A two-dimensional exciton near a dielectric interface

At the distance d = 0.25 begins a medium with 1/9 times the permittivity, so v = 1/r + 0.8/√(r² + 0.25). In excitonic units the relative motion in the continuum plane has H = −½∇² + V, with V = −v. Enclose E, the lowest level with angular momentum m = 2.

Bounds are rounded outwards (lower ones down, upper ones up), and coefficients so as to lower each tangent and raise the parabola. Gaps and percentages come from the printed numbers.

On radial functions, with measure r dr, H = −½(d²/dr² + (1/r)d/dr) + 2/r² + V. Near 0, v ≈ 1/r + 1.6, and far out v ≈ 1.8/r − 0.1/r³. Since V ≥ −1.8/r, the Coulomb level with no nodes, n = 5/2, gives E ≥ −1.8²/(2·2.5²) = −162/625. V is convex in 1/r, so it lies above its tangent at r = 3.5, −0.0046 − 1.777/r. Hence E ≥ −0.0046 − 1.777²/(2·2.5²) ≥ −0.2573. V is concave in r², so it lies below the parabola −0.538 + 0.007153r² that touches at r = 5. Its frequency is ω = √0.014306, so E ≤ −0.538 + 3ω ≤ −0.1791.

The positive function ψ = r² (r + 0.13)^(0.0299) exp(−0.71r) has
  Hψ/ψ = V − 0.25205 + 1.2/r + 0.596229/(r + 0.13) + 0.014502995/(r + 0.13)².
Interval arithmetic shows that this exceeds −0.258 everywhere, so by Barta's theorem E does too.
Some values, each from the unrounded v:
r | r·v | V | tangent | parabola | Hψ/ψ
0.1 | 1.16 | −11.6 | −17.8 | −0.538 | 3.05
0.4 | 1.50 | −3.75 | −4.45 | −0.537 | 0.175
1 | 1.72 | −1.72 | −1.78 | −0.531 | −0.229
2 | 1.78 | −0.888 | −0.893 | −0.509 | −0.257
3 | 1.79 | −0.596 | −0.597 | −0.474 | −0.256
4 | 1.79 | −0.448 | −0.449 | −0.424 | −0.255
6 | 1.80 | −0.300 | −0.301 | −0.280 | −0.254
10 | 1.80 | −0.180 | −0.182 | 0.177 | −0.253
20 | 1.80 | −0.0900 | −0.0935 | 2.32 | −0.252

Temple's E ≥ ⟨H⟩ − variance/(ρ − ⟨H⟩) needs a floor ρ under all but one level of m = 2. The tangent at r = 6.7, with n = 7/2, gives −0.0007 − 1.794²/(2·3.5²) ≥ −0.1321. That is used as ρ. The trial φ = r² (1 + 0.51r)exp(−0.91r) has Hφ = r² (0.7003 − 0.2111655r)exp(−0.91r) + (V + 1/r)φ, so ⟨H⟩ ≈ 0.2686 − 0.5223 = −0.2537, the first term being kinetic, with variance 4.626e-4. Subtracting 4.626e-4/0.1216 gives E ≥ −0.2576.

Lehmann's and Ritz's bounds from r² (1 + (α − 0.4)r)exp(−αr), with a geometric sequence of α chosen afresh in each row. The moments (uncertified) are Ritz's, and the variance is that of the mixture with the highest Temple bound. Gaps are relative to the binding at the best upper bound.
functions | first α | ratio | ⟨r⟩ | ⟨v⟩ | variance | lower | upper | gap/binding | seconds, given the α
1 | 0.91 | – | 4.01 | 0.522 | 4.6e-4 | −0.2576 | −0.2537 | 0.015 | 0.008
2 | 0.88 | 2 | 4.09 | 0.516 | 7.5e-5 | −0.25498 | −0.25442 | 0.0022 | 0.01
3 | 0.75 | 1.5 | 4.27 | 0.501 | 2.6e-5 | −0.254953 | −0.254859 | 3.7e-4 | 0.01
5 | 0.7 | 1.3 | 4.25 | 0.502 | 2.2e-6 | −0.2548934 | −0.2548912 | 8.6e-6 | 0.02
8 | 0.6 | 1.3 | 4.25 | 0.502 | 4.5e-8 | −0.254892036 | −0.254891949 | 3.4e-7 | 0.02

So −0.254892036 ≤ E ≤ −0.254891949. Half of the variance comes from r < 1.6 with one function, and from r < 9.5 with 8. Relative to the binding energy, the earlier lower bounds fall short of the best upper one by 1.7% (Coulomb), 0.94% (tangent) and 1.2% (Barta).

Varying d:
d | tangent | parabola | lower | upper
0.0875 | −0.2593 | −0.1798 | −0.25861 | −0.25860
0.175 | −0.2584 | −0.1795 | −0.25696 | −0.25695
0.25 | −0.2573 | −0.1791 | −0.25490 | −0.25489
0.35 | −0.2552 | −0.1783 | −0.25151 | −0.25150
0.7 | −0.2447 | −0.1743 | −0.23728 | −0.23727